A one-dimensional complex A₂B with contact forces

The real line holds two bosons A of mass 2 and charge −1 and one particle B of mass 5 and charge 1. H = Σpᵢ²/2mᵢ + Σgᵢⱼδ(xᵢ − xⱼ) over three pairs (ħ = 1), with the charges' products g(AA) = 1 and g(AB) = −1. Is A₂B stable, and where is the bottom E of its spectrum?

Decimal bounds, including those on the margin of stability, are rounded outwards (lower ones down, upper ones up). Percentages come from the printed bounds.

A pair of reduced mass μ has the cusp exp(−κ|x|), with κ = −μg: κ(AA) = −1 × 1 = −1 and κ(AB) = 1 × 10/7 = 10/7. So AB is bound at −½ × 10/7 × 1 = −5/7.

Hall–Post: the internal kinetic energy is the sum of the pairs' relative ones with weights (mᵢ + mⱼ)/9, and each weight divides that pair's energy. Dropping the AA repulsion leaves E ≥ −2 × (5/7)/(7/9) = −90/49 ≥ −1.8368.

Barta: E is at least the least Hψ/ψ of any positive ψ. The product ψ of the three cusps cancels every δ, and decays in each gap at the rate a = Σκ of the pairs spanning it. With vᵢ = −∂ᵢ ln ψ/mᵢ, the two orderings up to reflection have
ordering | a | v | Hψ/ψ = −Σ½mv² | probability
AAB | 3/7, 20/7 | −3/14, −17/14, 4/7 | −9/196 − 289/196 − 40/49 = −229/98 | 3/13
ABA | 3/7, 3/7 | −3/14, 0, 3/14 | −9/196 − 9/196 = −9/98 | 10/13
The least value, in AAB, proves E ≥ −229/98 ≥ −2.3368. The probabilities go as 1/Πa, halved for ABA with no separate mirror image, and averaging gives E ≤ −111/182 ≤ −0.6098.

The v need not be a gradient. Squaring ∂ᵢ + mᵢvᵢ proves E ≥ −max Σ½mv² whenever the separation speeds of two neighbours, before and after their exchange, add up to at least −2g: −2 for AA and 2 for AB. The optimum rounds to this, with v reversed and negated in mirror images.
ordering | v | Σ½mv²
AAB | 0, −0.89, 0.36 | 1.1161
ABA | −0.75, 0, 0.75 | 1.125
In AAB, for instance, AA has 2 × (−0.89) = −1.78 and AB has 1.25 + 0.75 = 2 with ABA. Hence E ≥ −1.125.

For an upper bound, let the rate in a gap depend freely on the two groups that it separates: a = 0.92 for A–AB and 2.5 for B–A₂.
ordering | probability | v | Σ½mv² | contacts Σga
AAB | 0.4240 | −0.46, −0.79, 0.5 | 1.461 | 0.92 − 2.5 = −1.58
ABA | 0.5760 | −0.46, 0, 0.46 | 0.4232 | −0.92 − 0.92 = −1.84
The unrounded entries give E ≤ −0.8667, and sums of 3, 8 and 24 such functions, with identical particles told apart and then symmetrized, give −0.9178, −0.9302 and −0.9319 (0.68 s).

Against E ≤ −0.9319, relative gaps are 97% for Hall–Post, 151% for Barta and 20% for the unrounded v, whose bound is −1.1195 (7 ms). Dropping the AA repulsion lowers that to −1.459. Uncertified, the optimum's multipliers (and the trial state) give probability 0.374 (0.515) to ABA and 0.626 (0.485) to AAB, while ⟨δ⟩ is under 0.01 (0.30) for AA and 1.12 (1.08) for AB.

Thresholds are −5/7 for A + AB and 0 for B + A₂. So A₂B is stable, by at least 0.2176 and at most 0.4053, against A + AB.